A stack of two layers of electrons and holes

Fermions with the Coulomb interaction fill parallel planes, each with density 1/(πr_s²) and a neutralizing background in that plane, with no tunnelling. In Hartree units, we bound the ground-state energy per particle, ε, for d = 0.4, 1.5 and 2.

Layer | Height z | Charge | r_s | Flavours | Principal masses
1 | 0 | −1 | 1 | 2 | 2, 10
2 | d | 1 | 1 | 2 | 5

Bounds on ε are rounded outwards (lower ones down, upper ones up). Gaps and the trial's gain come from the printed numbers.

A layer with ν flavours has kinetic energy at least t = 1/(ν m r_s²), and its Fermi sea has the exchange energy −8/(3π√ν r_s), with m the masses' geometric mean and exchange reduced by the ellipse. From above, each layer is independently a sea, a polarized sea or a crystal (a polarized determinant of Gaussians on a triangular lattice). Let x be its share of the particles.

Layer | Share x | t | Exchange | Best state | Kinetic | Potential
1 | 1/2 | 0.1118 | −0.577 | polarized | 0.2236 | −0.8157
2 | 1/2 | 0.1000 | −0.600 | crystal | 0.2519 | −0.9167
So Σxt = 0.1059 and ε ≤ −0.628.

From below (Onsager, Lieb–Narnhofer), smear each charge of layer i, and its background, over a ball of radius Rᵢ, and let zᵢⱼ be the layers' distances. By Newton's theorem that can only lower repulsion, and leaves attraction alone if Rᵢ + Rⱼ ≤ zᵢⱼ. The smeared energy is positive, once the self-energies 3x/(5R) are added. A sheet's potential is −2πn|z|, so unsmearing the backgrounds costs xᵢ⟨|zᵢⱼ + h − h′| − zᵢⱼ⟩/r_s,j² for each ordered pair of layers, h and h′ being heights in their balls. Within a layer that's 18xR/(35r_s²). For hollow shells 3/5 and 18/35 become 1/2 and 2/3.

d = 0.4 | 1 | 2
R | 0.2 | 0.2
R/r_s | 0.20 | 0.20
self-energy | 1.5000 | 1.5000
own background | 0.0514 | 0.0514
Opposite charges about touch for 1–2 (0.2 + 0.2 ≤ 0.4). No two layers' balls overlap. So ε ≥ 0.1059 − 3.0000 − 0.1028, which certifies −2.997.

d = 1.5 | 1 | 2
R | 0.75 | 0.75
R/r_s | 0.75 | 0.75
self-energy | 0.4000 | 0.4000
own background | 0.1929 | 0.1929
Opposite charges about touch for 1–2 (0.75 + 0.75 ≤ 1.5). No two layers' balls overlap. So ε ≥ 0.1059 − 0.8000 − 0.3858, which certifies −1.080.

d = 2 | 1 | 2
R | 1 | 1
R/r_s | 1.0 | 1.0
self-energy | 0.3000 | 0.3000
own background | 0.2571 | 0.2571
Opposite charges about touch for 1–2 (1 + 1 ≤ 2). No two layers' balls overlap. So ε ≥ 0.1059 − 0.6000 − 0.5142, which certifies −1.009.

ε ≥ | d = 0.4 | d = 1.5 | d = 2
equal shells | −2.528 (R = 0.2) | −1.061 (R = 0.75) | −1.049 (R = 0.87)
unequal shells | −2.528 | −1.061 | −1.049
unequal balls | −2.997 | −1.080 | −1.009
best gap/0.734, the trial's gain over Σxt | 259% | 59% | 52%